Consistent marginals for the compass ladder in a field

Each cell n ∈ ℤ has two spins ½, with Pauli matrices (Xₙ, Yₙ, Zₙ) and (X′ₙ, Y′ₙ, Z′ₙ), and

H = Σₙ [−XₙXₙ₊₁ − X′ₙX′ₙ₊₁ + 0.5 ZₙZ′ₙ − 0.5 (Zₙ + Z′ₙ)].

Bound the ground-state energy per cell, e, by requiring a cluster's density matrix to look translation invariant.

Gaps and percentages come from the printed, rounded numbers, unless stated otherwise.

On the consecutive sites 1, 1′, 2, 2′, 3 (written 1…3), sharing each term equally among its copies gives

K = −(1/2) (X₁X₂ + X₂X₃) − X′₁X′₂ + (1/4) (Z₁Z′₁ + Z₂Z′₂) − (1/6) (Z₁ + Z₂ + Z₃) − (1/4) (Z′₁ + Z′₂),

whose translates add up to H. The sectors of K begin at −2.1925 for even parity of the number of steps down from all spins up and −2.167 for odd. So e ≥ −2.1925 (bounds are verified and rounded outwards). Averaged over translations, the true state has the same reduced density matrix (marginal) on sites 1, 1′, 2 and on 2, 2′, 3, and minimizing ⟨K⟩ under that condition raises the bound to −2.1712. To see what matters, each row below requires one more operator to have the same mean on all its copies in the cluster. Each was picked for its gain and simplicity, from up to 13 tried at that step.

operator | copies' means in the previous optimal density matrix | e ≥ | part of the full gain so far | lost if only this row is dropped (from unrounded values)
Zₙ | 0.17, 0.12, 0.39 | −2.1765 | 75% | 16%
YₙZ′ₙYₙ₊₁ | −0.04, 0.06 | −2.1724 | 94% | 13%
Z′ₙZₙ₊₁ | −0.049, 0.002 | −2.1713 | 99.5% | 5%

The multipliers of these conditions add terms that cancel between translates. Rounded, they give the certificate

K′ = −0.5 X₁X₂ − 0.5 X₂X₃ − X′₁X′₂ + 0.25 Z₁Z′₁ + 0.25 Z₂Z′₂ − 0.15 Z₁ − 0.25 Z₂ − 0.1 Z₃ − 0.25 Z′₁ − 0.25 Z′₂ − 0.05 Y₁Z′₁Y₂ + 0.05 Y₂Z′₂Y₃ − 0.05 Z′₁Z₂ + 0.05 Z′₂Z₃.

The sectors of K′ begin at −2.1717 for even parity and −2.165 for odd. So e ≥ −2.1717. The last row's −2.1713 uses the multipliers before rounding, and the full −2.1712 uses all the conditions, in separate certificates.

On sites 1…3′, equal shares give −2.15261, and equal marginals on 1…2′ and on 2…3′ give −2.14265.

operator | copies' means in the previous optimal density matrix | e ≥ | part of the full gain so far | lost if only this row is dropped (from unrounded values)
Zₙ | 0.28, 0.19, 0.28 | −2.14964 | 30% | 63%
Z′ₙ | 0.30, 0.20, 0.30 | −2.14591 | 67% | 59%
ZₙZ′ₙ | −0.085, −0.011, −0.085 | −2.14285 | 98% | 31%
YₙZ′ₙYₙ₊₁ | −0.007, −0.020 | −2.14279 | 99% | 0.6%

Rounded, the multipliers of these conditions give

K″ = −0.5 X₁X₂ − 0.5 X₂X₃ − 0.5 X′₁X′₂ − 0.5 X′₂X′₃ + 0.12 Z₁Z′₁ + 0.26 Z₂Z′₂ + 0.12 Z₃Z′₃ − 0.12 Z₁ − 0.26 Z₂ − 0.12 Z₃ − 0.12 Z′₁ − 0.26 Z′₂ − 0.12 Z′₃.

The multiplier of YₙZ′ₙYₙ₊₁ rounds to zero. The sectors of K″ begin at −2.14320 for even parity and −2.132 for odd. So e ≥ −2.14320. The last row's −2.14279 uses the multipliers before rounding, and the full −2.14265 uses all the conditions, in separate certificates.

Matrix-product states of bond dimension χ give e ≤ −2.1290 (χ = 2) and −2.1296 (χ = 4 to 32). The best product state found has −2.1000, so the correlation energy is about 0.0296. The table's three lower bounds impose no condition, equal means for the terms of H, and equal marginals. The gap from the third to −2.1296 is given relative to the correlation energy.

best cluster tried of each length | states | no condition | terms of H | marginals | gap | time
1…2′ | 16 | −2.210 | −2.210 | −2.210 | 272% | 0.3 s
1…3 | 32 | −2.1925 | −2.174 | −2.1712 | 141% | 0.02 s
1…3′ | 64 | −2.15261 | −2.14285 | −2.14265 | 44% | 0.02 s
1…4 | 128 | −2.157 | −2.1386 | −2.1338 | 14% | 0.1 s
1…4′ | 256 | −2.144 | −2.1333 | −2.1332 | 12% | 0.7 s

Hence −2.1332 ≤ e ≤ −2.1296. The lower bound comes from the marginals on sites 1…4′, by a separate certificate that is not printed. On sites 1…4′, operators outside H close 3% of the gap left at −2.1333.

uncertified mean | optimum on 5 spins | on 8 | trial state
XₙXₙ₊₁ | 0.951 | 0.943 | 0.947
X′ₙX′ₙ₊₁ | 0.921 | 0.943 | 0.947
ZₙZ′ₙ | −0.043 | −0.071 | −0.076
Zₙ | 0.214 | 0.211 | 0.198
Z′ₙ | 0.343 | 0.211 | 0.198
YₙZ′ₙYₙ₊₁ | 0.013 | −0.012 | 0.001
Z′ₙZₙ₊₁ | −0.043 | 0.023 | 0.033

The optimum has entropy under 0.01 bits on sites 1…3 but 1.87 on 1, 1′, 2, a drop that no translation-invariant state can have. On 1…4′ the drop is 1.9 bits.

With coefficient g on O = Zₙ + Z′ₙ, equal marginals within sites 1…4 and freshly optimized trial states with χ ≤ 16 give:

g | e ≥ | e ≤ | product state | gap | ⟨O⟩ at the optimum | in the trial state
−0.25 | −2.05639 | −2.05577 | −2.02500 | 2.0% | 0.198 | 0.196
−0.5 | −2.1338 | −2.1296 | −2.1000 | 14% | 0.432 | 0.397
−0.75 | −2.277 | −2.255 | −2.225 | 73% | 0.712 | 0.609
−1 | −2.489 | −2.436 | −2.400 | 147% | 0.982 | 0.845
−1.5 | −3.100 | −3.010 | −2.900 | 82% | 1.439 | 1.483